The best order of 5 unequal screened charges in a linear harmonic trap

5 classical particles move on the x axis: 3 of kind A (charge q = 1, trap energy 0.5x²) and 2 of kind B (charge q = 4, trap energy x²). A pair at distance r adds qq′ exp(−r)/r. Find the order in the ground state, and enclose its energy E₀.

Bounds, including the cost of other orders, are rounded outwards (lower ones down, upper ones up), and the closest rival's energy down and its slack up. Percentages come from the printed bounds.

Clusters first. Write each trap energy as kx²/2. The k total 7, so Lagrange's identity bounds the trap energy below by Σ_pairs kk′r²/14, and each pair can be minimized alone.
pair | number | energy | best r | minimum
AA | 3 | (1/14)r² + exp(−r)/r | 1.557 | 0.3085
AB | 6 | (1/7)r² + 4 exp(−r)/r | 1.846 | 0.8289
BB | 1 | (2/7)r² + 16 exp(−r)/r | 2.166 | 2.1872
So E₀ ≥ 8.08. The sum of a triple's three such pair energies has the minimum (certified as below) AAA 1.157 (×1), AAB 2.379 (×6), BAB 4.538 (×3). Each pair lies in 3 triples, and dividing the total by 3 gives E₀ ≥ 9.68. The 5 clusters of 4, divided by 3, give 10.95.

In a fixed order each pair energy is convex in x′ − x, so it lies above its tangent at trial positions, a constant force qq′ e⁻ʳ(1 + r)/r². The particles then decouple. With G the net force on one from the others, minimizing kx²/2 − Gx gives E ≥ E_trial − Σ (kx − G)²/(2k) for that whole order. Take BAAAB at −1.7, −0.6, 0, 0.6, 1.7. For each later particle, a row gives the distance, the pair energy and the force on that particle.
B₁ | 1.1, 1.21, 2.311 | 1.7, 0.43, 0.683 | 2.3, 0.174, 0.25 | 3.4, 0.157, 0.203
A₂ | 0.6, 0.915, 2.439 | 1.2, 0.251, 0.46 | 2.3, 0.174, 0.25
A₃ | 0.6, 0.915, 2.439 | 1.7, 0.43, 0.683
A₄ | 1.1, 1.21, 2.311
particle | G | kx | slack
B₁ | −3.447 | −3.4 | 0.00055
A₂ | −0.838 | −0.6 | 0.028
A₃ | 0 | 0 | 0
A₄ | 0.838 | 0.6 | 0.028
B₅ | 3.447 | 3.4 | 0.00055
The rows' pair energies sum to 1.971 + 1.34 + 1.345 + 1.21, and the trap adds 6.140. The minimum for BAAAB is therefore in [11.948, 12.007].

trial for BAAAB | lower | upper | gap/E₀
equal spacing 0.9 from −1.8, matched to the equilibrium | 0.2 | 13 | 107%
equilibrium rounded to 0.1 | 11.948 | 12.007 | 0.49%
equilibrium rounded to 0.01 | 11.9973 | 12.0022 | 0.041%
equilibrium rounded to 0.001 | 12.001808 | 12.001832 | 0.00020%
Measured from the final upper bound, the cluster bounds leave 33%, 19% and 8.8%.

The closest rival, ABAAB, taken at −2.16, −1, 0.02, 0.65, 1.75, has the unbalanced forces 0.017, −0.043, 0.022, 0.003, −0.009, so it can't go below its energy less its slack, 12.498 − 0.001 = 12.497. Certifying all 6 orders (up to reflection) at their equilibria, in interval arithmetic, took 0.01 s.
rank | order | spacings | E, at least
1 | BAAAB | 1.10, 0.62, 0.62, 1.10 | 12.001829
2 | ABAAB | 1.16, 1.02, 0.63, 1.10 | 12.498
3 | AABAB | 0.75, 1.03, 1.03, 1.12 | 12.783
4 | AAABB | 0.73, 0.64, 1.00, 1.58 | 12.949
5 | ABABA | 1.15, 1.04, 1.04, 1.15 | 13.04
6 | AABBA | 0.74, 1.03, 1.49, 1.15 | 13.46
The first equilibrium's energy is at most 12.001830. So 12.001829 ≤ E₀ ≤ 12.001830, and the ground state is BAAAB. Any inequivalent order costs at least 0.49 more, about 4.1% of E₀.